Anticommuting sets for eight Majorana fermions with seven couplings

The γᵢ are Hermitian, with γᵢγⱼ + γⱼγᵢ = 2δᵢⱼ, and act on 16 states, of both fermion parities. A string is a Hermitian product such as iγ₁γ₂, and squares to 1. Enclose the lowest eigenvalue E₀ of
  (a) H = −γ₁γ₂γ₃γ₆ + γ₁γ₂γ₄γ₆ + γ₁γ₂γ₅γ₆ − γ₁γ₃γ₅γ₇ + γ₁γ₃γ₇γ₈ − γ₂γ₃γ₅γ₈ − γ₂γ₃γ₇γ₈
  (b) H = −2γ₁γ₂γ₃γ₆ + γ₁γ₂γ₄γ₆ − γ₁γ₂γ₅γ₆ + γ₁γ₃γ₅γ₇ − 2γ₁γ₃γ₇γ₈ + γ₂γ₃γ₅γ₈ + γ₂γ₃γ₇γ₈

Bounds are rounded outwards (lower ones down, upper ones up). Percentages come from the rounded numbers as printed.

(a) Giving each term its own lowest eigenvalue, E₀ ≥ −7. These terms anticommute:
  γ₁γ₂γ₃γ₆ with γ₁γ₂γ₄γ₆, γ₁γ₂γ₅γ₆
  γ₁γ₂γ₄γ₆ with γ₁γ₂γ₅γ₆, γ₁γ₃γ₅γ₇, γ₁γ₃γ₇γ₈, γ₂γ₃γ₅γ₈, γ₂γ₃γ₇γ₈
  γ₁γ₂γ₅γ₆ with γ₁γ₃γ₇γ₈, γ₂γ₃γ₇γ₈
  γ₁γ₃γ₅γ₇ with γ₁γ₃γ₇γ₈
  γ₁γ₃γ₇γ₈ with γ₂γ₃γ₇γ₈
  γ₂γ₃γ₅γ₈ with γ₂γ₃γ₇γ₈
A sum Σ aP of mutually anticommuting strings squares to Σ a², so it is at least −√(Σ a²). Splitting the terms into such groups,
  −γ₁γ₂γ₃γ₆ + γ₁γ₂γ₄γ₆ + γ₁γ₂γ₅γ₆ ≥ −√(1 + 1 + 1) = −√3
  −γ₁γ₃γ₅γ₇ + γ₁γ₃γ₇γ₈ ≥ −√(1 + 1) = −√2
  −γ₂γ₃γ₅γ₈ − γ₂γ₃γ₇γ₈ ≥ −√(1 + 1) = −√2
and E₀ ≥ −2√2 − √3 ≥ −4.5605.

Putting a = ⟨P⟩ gives Σ⟨P⟩² ≤ 1 on any such set. These inequalities can be added with weights, even where the sets overlap. The weighted sets
  2 × {γ₁γ₂γ₃γ₆, γ₁γ₂γ₄γ₆, γ₁γ₂γ₅γ₆}
  2 × {γ₁γ₂γ₄γ₆, γ₁γ₃γ₅γ₇, γ₁γ₃γ₇γ₈}
  1 × {γ₁γ₂γ₄γ₆, γ₁γ₂γ₅γ₆, γ₁γ₃γ₇γ₈, γ₂γ₃γ₇γ₈}
  2 × {γ₁γ₂γ₄γ₆, γ₂γ₃γ₅γ₈, γ₂γ₃γ₇γ₈}
add up to 2⟨γ₁γ₂γ₃γ₆⟩² + 7⟨γ₁γ₂γ₄γ₆⟩² + 3⟨γ₁γ₂γ₅γ₆⟩² + 2⟨γ₁γ₃γ₅γ₇⟩² + 3⟨γ₁γ₃γ₇γ₈⟩² + 2⟨γ₂γ₃γ₅γ₈⟩² + 3⟨γ₂γ₃γ₇γ₈⟩² ≤ 7. By Cauchy–Schwarz, with each squared coupling divided by its coefficient in that sum,
  ⟨H⟩² ≤ 7·(1/2 + 1/7 + 1/3 + 1/2 + 1/3 + 1/2 + 1/3) = 37/2,
so E₀ ≥ −√74/2 ≥ −4.3012.

For an upper bound, start from the uniform mixture with γ₁γ₂γ₃γ₆ = γ₂γ₃γ₅γ₈ = 1, γ₁γ₃γ₇γ₈ = −1. With c = cos θ and s = sin θ, U = exp(iθG/2) has U†PU = cP + i·sPG if P anticommutes with G. Apply U in turn for
  G = iγ₅γ₈, c₁ = 21/29, s₁ = −20/29
  G = iγ₃γ₅, c₂ = 15/17, s₂ = −8/17
  G = iγ₅γ₇, c₃ = 12/13, s₃ = 5/13
  G = iγ₁γ₃γ₄γ₅γ₆γ₈, c₄ = 24/25, s₄ = −7/25
Only products of the fixed strings have nonzero means in the starting state, so ⟨γ₁γ₂γ₃γ₆⟩ = c₂c₄ = 72/85, ⟨γ₁γ₂γ₄γ₆⟩ = c₃s₄ = −84/325, ⟨γ₁γ₂γ₅γ₆⟩ = s₂c₃c₄ = −2304/5525, ⟨γ₁γ₃γ₅γ₇⟩ = −s₁c₄ = 96/145, ⟨γ₁γ₃γ₇γ₈⟩ = −c₁c₂c₃c₄ = −18144/32045, ⟨γ₂γ₃γ₅γ₈⟩ = c₃c₄ = 288/325, ⟨γ₂γ₃γ₇γ₈⟩ = s₃ = 5/13. This gives ⟨H⟩ = −72/85 − 84/325 − 2304/5525 − 96/145 − 18144/32045 − 288/325 − 5/13 ≤ −4.0215.

Hence −4.3012 ≤ E₀ ≤ −4.0215, a gap of 7.0% of the trial energy's depth below the spectrum's mean (at 0). Numerically (uncertified) E₀ ≈ −4.1231, so the lower bound has 64% of the slack.

(b) Term by term, E₀ ≥ −9. Grouping the terms,
  −2γ₁γ₂γ₃γ₆ + γ₁γ₂γ₄γ₆ − γ₁γ₂γ₅γ₆ ≥ −√(4 + 1 + 1) = −√6
  γ₁γ₃γ₅γ₇ − 2γ₁γ₃γ₇γ₈ ≥ −√(1 + 4) = −√5
  γ₂γ₃γ₅γ₈ + γ₂γ₃γ₇γ₈ ≥ −√(1 + 1) = −√2
and E₀ ≥ −√2 − √5 − √6 ≥ −6.0998.

The weighted sets
  5 × {γ₁γ₂γ₃γ₆, γ₁γ₂γ₄γ₆, γ₁γ₂γ₅γ₆}
  4 × {γ₁γ₂γ₄γ₆, γ₁γ₃γ₅γ₇, γ₁γ₃γ₇γ₈}
  2 × {γ₁γ₂γ₄γ₆, γ₁γ₂γ₅γ₆, γ₁γ₃γ₇γ₈, γ₂γ₃γ₇γ₈}
  3 × {γ₁γ₂γ₄γ₆, γ₂γ₃γ₅γ₈, γ₂γ₃γ₇γ₈}
add up to 5⟨γ₁γ₂γ₃γ₆⟩² + 14⟨γ₁γ₂γ₄γ₆⟩² + 7⟨γ₁γ₂γ₅γ₆⟩² + 4⟨γ₁γ₃γ₅γ₇⟩² + 6⟨γ₁γ₃γ₇γ₈⟩² + 3⟨γ₂γ₃γ₅γ₈⟩² + 5⟨γ₂γ₃γ₇γ₈⟩² ≤ 14. By Cauchy–Schwarz,
  ⟨H⟩² ≤ 14·(4/5 + 1/14 + 1/7 + 1/4 + 4/6 + 1/3 + 1/5) = 69/2,
so E₀ ≥ −√138/2 ≥ −5.8737.

For an upper bound, start from the uniform mixture with γ₁γ₂γ₃γ₆ = γ₁γ₃γ₇γ₈ = 1, γ₂γ₃γ₅γ₈ = −1. Apply U in turn for
  G = iγ₅γ₈, c₁ = 15/17, s₁ = −8/17
  G = iγ₅γ₇, c₂ = 12/13, s₂ = 5/13
  G = iγ₃γ₅, c₃ = 24/25, s₃ = 7/25
  G = iγ₃γ₄, c₄ = 40/41, s₄ = −9/41
Then ⟨γ₁γ₂γ₃γ₆⟩ = c₃c₄ = 192/205, ⟨γ₁γ₂γ₄γ₆⟩ = c₃s₄ = −216/1025, ⟨γ₁γ₂γ₅γ₆⟩ = s₃ = 7/25, ⟨γ₁γ₃γ₅γ₇⟩ = s₁c₄ = −320/697, ⟨γ₁γ₃γ₇γ₈⟩ = c₁c₂c₃c₄ = 6912/9061, ⟨γ₂γ₃γ₅γ₈⟩ = −c₂c₄ = −480/533, ⟨γ₂γ₃γ₇γ₈⟩ = −s₂c₃c₄ = −192/533. This gives ⟨H⟩ = −2·(192/205) − 216/1025 − 7/25 − 320/697 − 2·(6912/9061) − 480/533 − 192/533 ≤ −5.6094.

Hence −5.8737 ≤ E₀ ≤ −5.6094, a gap of 4.7% of the trial energy's depth below the spectrum's mean (at 0). Numerically E₀ ≈ −5.6714, so the lower bound has 77% of the slack.